Is BrHBr⁻ linear or bent?

Let ρ be the departure of the Br–H–Br angle of BrHBr⁻ from 180°, in radians, and model the bend as motion in a whole plane with radius ρ. In cm⁻¹,

H = −14.7∇² + V, V = 5651ρ² + 1027ρ⁴.

V was fitted to CCSD(T)/def2-TZVPPD energies along a relaxed scan to ρ = 0.8 (rms error 0.5 cm⁻¹), and K = 14.7 comes from the mass-weighted length of that path's inner part; the rounded numbers define H. Its levels E(n, ℓ) have n radial nodes and angular momentum ℓ. Bound γ = 1 − 4[E(0,1) − E(0,0)]/[E(1,0) − E(0,0)], which is −1 for a harmonic linear molecule and +1 for a rigidly bent one. All claims are about this model, not about experiment.

Bounds, including derived ones, are rounded outwards (lower ones down, upper ones up). Slacks come from the printed numbers.

V is lowest at 180°, with harmonic quantum 2√(14.7·5651) = 576.4. Put t = ρ². The uncertainty relation in sector ℓ is ⟨−∇²⟩⟨t⟩ ≥ (ℓ + 1)², so a line under V(t) gives a bound. V exceeds its tangent at t = b by 1027(t − b)². For ℓ = 0, b = 0.05 gives −2.57 + 2√(14.7·5753.7), so E(0,0) ≥ 579.0. For ℓ = 1, b = 0.1 gives −10.27 + 4√(14.7·5856.4), so E(0,1) ≥ 1163.3. For ℓ = 2, b = 0.1 gives −10.27 + 6√(14.7·5856.4), so E(0,2) ≥ 1750.

From above, the radial function ρ^p exp(−kt) has ⟨tʲ⟩ = (p + 1)…(p + j)/(2k)ʲ and kinetic energy 2Kk(1 + ℓ²/p), or 2Kk at ℓ = 0. For ℓ = 0, p = 0 and k = 9.98 give kinetic energy 293.4120 and ⟨V⟩ = 283.1162 + 5.1556, so E(0,0) ≤ 581.684. For ℓ = 1, p = 1 and k = 10.1 give kinetic energy 593.8800 and ⟨V⟩ = 559.5050 + 15.1015, so E(0,1) ≤ 1168.487. For ℓ = 2, p = 2 and k = 10.1 give kinetic energy 890.8200 and ⟨V⟩ = 839.2574 + 30.2029, so E(0,2) ≤ 1760.281.

Barta's bound, the least local energy Hψ/ψ of a nodeless radial function, can follow the shape of V. The function exp(−12.6296t)(1 + 0.326t)^8.4 has local energy

(581.603 + 382.441t + 1.16892t² + 273.407t³ + 109.145t⁴)/(1 + 0.326t)²,

which dips to 581.6026 at t = 0 and 581.6035 at t = 0.1. The table gives its minimum, checked by Sturm's theorem, and each bound's slack, which is its distance to the opposite bound in the last row of the final table, relative to the zero-point energy 581.7.

ℓ | Barta's function | bound | slack | slack of the tangent | slack from above
0 | exp(−12.6296t)(1 + 0.326t)^8.4 | 581.602 | 0.012% | 0.46% | 0.0019%
1 | ρ exp(−13.2574t)(1 + 0.277t)^12 | 1168.16 | 0.049% | 0.88% | 0.0068%
2 | ρ² exp(−14.6773t)(1 + 0.188t)^25 | 1759.99 | 0.036% | 1.8% | 0.014%

E(1,0) has a node, so Barta's bound does not reach it. Write V = −49.7068 + 6102.88ρ² + 1027(ρ² − 0.22)², and replace the square of R = ρ² − 0.22 by RPR ≤ R², where P projects on N states of the oscillator in front, as Bazley and Fox do. That lowers every level and leaves a finite matrix. With Ritz values from above, in N + 1 states:

N | E(0,0) | E(0,1) | E(0,2) | E(1,0) | γ | time
1 | [579.2, 581.7] | [1163.5, 1168.5] | [1752.8, 1760.3] | [1749, 1766] | [−1.020, −0.960] | 10 ms
2 | [581.6716, 581.6728] | [1168.4464, 1168.4475] | [1760.1975, 1760.1985] | [1755.4, 1765.4] | [−1.000, −0.982] | 10 ms
3 | [581.67265, 581.67275] | [1168.4470, 1168.4475] | [1760.1975, 1760.1985] | [1765.2365, 1765.2381] | [−0.983079, −0.983073] | 10 ms
4 | [581.67274, 581.67275] | [1168.4474, 1168.4475] | [1760.1984, 1760.1985] | [1765.2365, 1765.2381] | [−0.983078, −0.983074] | 20 ms
5 | [581.67274, 581.67275] | [1168.4474, 1168.4475] | [1760.1984, 1760.1985] | [1765.2379, 1765.2380] | [−0.983076, −0.983074] | 10 ms

So in this model BrHBr⁻ is close to the linear limit. E(1,0) − E(0,2), which is zero for an oscillator, lies in [5.0394, 5.0396]; first order in 1027ρ⁴ gives 2·1027·14.7/5651 = 5.34.

Gaps and ratios use the printed bounds unless stated. Intermediate decimals and uncertified values are each rounded from full precision. The verdict uses the row N = 5.